The second gap of the optical superlattice −2 cos 2x + 2 cos 6x

An atom on the infinite line has H = −d²/dx² + V with V = −2 cos 2x + 2 cos 6x, of period π, in recoil units. Bound the gap between bands 2 and 3.

Bounds are rounded outwards (lower ones down, upper ones up). Percentages, and bounds on the gap for this V, come from the printed numbers.

V is even, so by Floquet theory gap n lies between the levels aₙ and bₙ that grow out of cos nx and sin nx. Here they are a₂ and b₂, of period π. Subdividing the period proves V ≥ v = −3.08, against −4 from the amplitudes alone.

a₂ is the second level among 1, cos 2x, cos 4x, …, where
V × 1 = −2 cos 2x + 2 cos 6x
V cos 2x = −1 + cos 8x
V cos 4x = −cos 6x + cos 10x
Twice the mean of f(H − E)g, for f and g up to cos 4x, is the matrix

  [−2E, −2, 0]
  [−2, 4 − E, 0]
  [0, 0, 16 − E]

At E = 4.45 its pivots in Gaussian elimination (exact in sign) are −8.90, −0.000562 and 11.6. As two are negative, min–max gives a₂ < 4.45. On the omitted waves H − E ≥ q² + v − E, where q ≥ 6 is the wave number. So the Schur complement is at least the matrix minus Σ uuᵀ/(q² + v − E), with u each wave's column of couplings. For the lower bound take E = 4.426:

omitted | u | denominator
cos 6x | (2, 0, −1) | 36 − 3.08 − 4.426 = 28.494
cos 8x | (0, 1, 0) | 64 − 3.08 − 4.426 = 56.494
cos 10x | (0, 0, 1) | 100 − 3.08 − 4.426 = 92.494

The entries that change are
(1, 1): −8.852 − 4/28.494 ≈ −8.9924
(1, 3): 0 + 2/28.494 ≈ 0.0702
(2, 2): −0.426 − 1/56.494 ≈ −0.4437
(3, 3): 11.574 − 1/28.494 − 1/92.494 ≈ 11.5281

The pivots become −8.99, 0.00112 and 11.3. As only one is negative, a₂ ≥ 4.426.

b₂ is the lowest level among sin 2x, sin 4x, sin 6x, …, where
V sin 2x = −2 sin 4x + sin 8x
V sin 4x = −2 sin 2x − sin 6x + sin 10x
V sin 6x = −sin 4x − sin 8x + sin 12x
Up to sin 6x the matrix is

  [4 − E, −2, 0]
  [−2, 16 − E, −1]
  [0, −1, 36 − E]

At E = 3.675 its pivots are 0.325, 0.0173 and −25.5. As one is negative, b₂ < 3.675. For the lower bound take E = 3.657:

omitted | u | denominator
sin 8x | (1, 0, −1) | 64 − 3.08 − 3.657 = 57.263
sin 10x | (0, 1, 0) | 100 − 3.08 − 3.657 = 93.263
sin 12x | (0, 0, 1) | 144 − 3.08 − 3.657 = 137.263

The entries that change are
(1, 1): 0.343 − 1/57.263 ≈ 0.325537
(1, 3): 0 + 1/57.263 ≈ 0.017463
(2, 2): 12.343 − 1/93.263 ≈ 12.332278
(3, 3): 32.343 − 1/57.263 − 1/137.263 ≈ 32.318251

The pivots become 0.326, 0.0449 and 14.6. As none is negative, b₂ ≥ 3.657.

So 0.751 ≤ a₂ − b₂ ≤ 0.793. With other numbers of waves in each sector:

waves | b₂ | a₂ | uncertainty/gap | time
2 | [3.657, 3.676] | [4.427, 4.450] | 5.5% | 2 ms
3 | [3.657, 3.675] | [4.426, 4.450] | 5.5% | 2 ms
4 | [3.65832, 3.65866] | [4.428, 4.444] | 2.1% | 2 ms
5 | [3.6583316, 3.6583334] | [4.4288672, 4.4288729] | 0.00097% | 2 ms

The gap therefore lies in [0.7705338, 0.7705413].

Perturbatively, a₂ − b₂ is about twice the amplitude for scattering from wave number −2 to 2. Keeping only forward steps:
−2 → 0 → 2: (−1)×(−1)/4 ≈ 0.250
Twice that is about 0.500, which is 0.649 times the true value.

Changing one amplitude:

amplitude of cos 6x | a₂ − b₂
−2 | [0.144, 0.145]
0 | [0.454, 0.455]
1 | [0.613, 0.614]
2 | [0.770, 0.771]
4 | [1.06, 1.07]
6 | [1.32, 1.33]